Bounds on the charge dispersion of a superconducting island with Josephson energy −cos φ − 4 cos 3φ

A superconducting island has H = 4(n − g)² + V in units of its charging energy e²/2C, with V = −cos φ − 4 cos 3φ. The phase φ has period 2π, and n = −i d/dφ counts Cooper pairs, with no cut-off. The offset charge is g. V has a local minimum of −5.00 at φ = 0; local minima of −3.51 at φ ≈ ±2.07; local maxima of 3.51 at φ ≈ ±1.07; a local maximum of 5.00 at φ = π. Bound the charge dispersion, Δ, which is the ground energy at g = ½ minus that at g = 0.

Bounds, including derived ones, are rounded outwards (lower ones down, upper ones up). The relative width of Δ's interval comes from the printed numbers.

Gauging g away makes ψ periodic at g = 0 and antiperiodic at g = ½. Let E₀ be the lowest periodic level, and E₊ and E₋ the lowest even and odd antiperiodic ones, so that Δ = min(E₊, E₋) − E₀. In z = cos φ, V = −16z³ + 11z. Each of these states has the sign of a known function G, so μₜ = ∫zᵗ Gψ dφ are moments of a positive measure (Handy and Bessis). Write (H − E)Gh = GR, with primes for d/dz. Then ∫GRψ = 0 for h = zᵗ is their recursion, and their Hankel minors are nonnegative.
For E₀, with G = 1 and μ₀ = 1:
  R = (4z² − 4)h″ + 4zh′ + (−16z³ + 11z − E)h
  −16μₜ₊₃ + 11μₜ₊₁ + [4t² − E]μₜ − 4t(t − 1)μₜ₋₂ = 0
  μ₃ = (−E + 11μ₁)/16
  μ₄ = (4μ₁ − Eμ₁ + 11μ₂)/16
  μ₅ = (−128 − 11E + 121μ₁ + 256μ₂ − 16Eμ₂)/256
  μ₂μ₄ − μ₃² = (−E² + 22Eμ₁ − 121μ₁² + 64μ₁μ₂ − 16Eμ₁μ₂ + 176μ₂²)/256 ≥ 0
For E₊, with G = cos(φ/2) and μ₀ = 1:
  R = (4z² − 4)h″ + (8z − 4)h′ + (−16z³ + 11z + 1 − E)h
  −16μₜ₊₃ + 11μₜ₊₁ + [(2t + 1)² − E]μₜ − 4tμₜ₋₁ − 4t(t − 1)μₜ₋₂ = 0
  μ₃ = (1 − E + 11μ₁)/16
  μ₄ = (−4 + 9μ₁ − Eμ₁ + 11μ₂)/16
  μ₅ = (−117 − 11E − 7μ₁ + 400μ₂ − 16Eμ₂)/256
  μ₂μ₄ − μ₃² = (−1 + 2E − E² − 22μ₁ + 22Eμ₁ − 64μ₂ − 121μ₁² + 144μ₁μ₂ − 16Eμ₁μ₂ + 176μ₂²)/256 ≥ 0
For E₋, with G = sin(φ/2) and μ₀ = 1:
  R = (4z² − 4)h″ + (8z + 4)h′ + (−16z³ + 11z + 1 − E)h
  −16μₜ₊₃ + 11μₜ₊₁ + [(2t + 1)² − E]μₜ + 4tμₜ₋₁ − 4t(t − 1)μₜ₋₂ = 0
  μ₃ = (1 − E + 11μ₁)/16
  μ₄ = (4 + 9μ₁ − Eμ₁ + 11μ₂)/16
  μ₅ = (−117 − 11E + 249μ₁ + 400μ₂ − 16Eμ₂)/256
  μ₂μ₄ − μ₃² = (−1 + 2E − E² − 22μ₁ + 22Eμ₁ + 64μ₂ − 121μ₁² + 144μ₁μ₂ − 16Eμ₁μ₂ + 176μ₂²)/256 ≥ 0

An h with R > 0 contradicts this, and so excludes E. For G = 1 and E = −0.356,
  h = z⁷ + 9z⁶ + 0.9z⁵ − 0.5z⁴ + 78.3z³ + 7.8z² − 12.7z + 175.7
  h′ = 7z⁶ + 54z⁵ + 4.5z⁴ − 2z³ + 234.9z² + 15.6z − 12.7
  h″ = 42z⁵ + 270z⁴ + 18z³ − 6z² + 469.8z + 15.6
  R = −16z¹⁰ − 144z⁹ − 3.4z⁸ + 303.356z⁷ + 56.304z⁶ − 207.9796z⁵ − 47.678z⁴ + 49.2748z³ + 11.8768z² − 1.8212z + 0.1492
R is positive for −1 < z < 1. As h > 0 too, the local energy E + R/h exceeds E, and E₀ > −0.356 (Barta).
For G = 1 and E = −0.346,
  h = −z⁷ − 10z⁶ − 1.2z⁵ + 0.5z⁴ − 87.3z³ − 8.53z² + 14.3z − 195.96
  h′ = −7z⁶ − 60z⁵ − 6z⁴ + 2z³ − 261.9z² − 17.06z + 14.3
  h″ = −42z⁵ − 300z⁴ − 24z³ + 6z² − 523.8z − 17.06
  R = 16z¹⁰ + 160z⁹ + 8.2z⁸ − 314.346z⁷ − 59.86z⁶ + 189.5648z⁵ + 43.073z⁴ − 35.4758z³ − 6.13138z² + 1.7878z + 0.43784
R is positive for −1 < z < 1, with minimum 0.088 at z ≈ 0.929. Here h < 0, so the local energy E + R/h is below E, and E₀ < −0.346.
For G = cos(φ/2) and E = 0.05,
  h = z⁵ + 5z³ + 4z² − 4.1z + 17.65
  h′ = 5z⁴ + 15z² + 8z − 4.1
  h″ = 20z³ + 30z + 8
  R = −16z⁸ − 69z⁶ + 56.95z⁵ + 100.6z⁴ − 73.65z³ − 5.3z² + 5.455z + 1.1675
R is positive for −1 < z < 1. Also h > 0, so E₊ > 0.05.
For G = cos(φ/2) and E = 0.33,
  h = −z⁵ − 5z³ − 2.7z² + 2.5z − 15.6
  h′ = −5z⁴ − 15z² − 5.4z + 2.5
  h″ = −20z³ − 30z − 5.4
  R = 16z⁸ + 69z⁶ − 77.47z⁵ − 75z⁴ + 56.55z³ + 20.891z² − 8.325z + 1.148
R is positive for −1 < z < 1, with minimum 0.41 at z ≈ 0.901. Here h < 0, so the local energy E + R/h is below E, and E₊ < 0.33.
Together these prove 0.396 < E₊ − E₀ < 0.686. The table has the best bounds found as more moments are used, each with an exactly checked h. Diagonalization guides the search for E.

moments up to | E₀ | E₊ | E₋ | Δ | seconds
z⁴ | [−4.2, 3.9] | [−3.6, 4.6] | [−2.6, 5.5] | ≤ 8.8 | 0.1
z⁶ | [−1.0, 0.2] | [−0.18, 0.54] | [0.95, 1.54] | ≤ 1.54 | 0.1
z⁸ | [−0.57, −0.13] | [0.10, 0.30] | [1.12, 1.31] | [0.23, 0.87] | 0.1
z¹⁰ | [−0.3545, −0.3475] | [0.2054, 0.2132] | [1.2258, 1.2336] | [0.5529, 0.5677] | 0.1
z¹² | [−0.35120, −0.35081] | [0.20943, 0.20957] | [1.229454, 1.229551] | [0.56024, 0.56077] | 0.2

The last interval for Δ has a width of 9.5×10⁻⁴ times its midpoint. At g = ½ the ground state is even about φ = 0 in this gauge, and the first excitation energy lies in [1.019884, 1.020121].

The same method gives Δ as the capacitance is scaled, with V and the unit of energy kept.

factor | Δ
0.5 | [1.531004, 1.531068]
1 | [0.56024, 0.56077]
2 | [0.1248703, 0.1248770]
3 | [0.028757, 0.028789]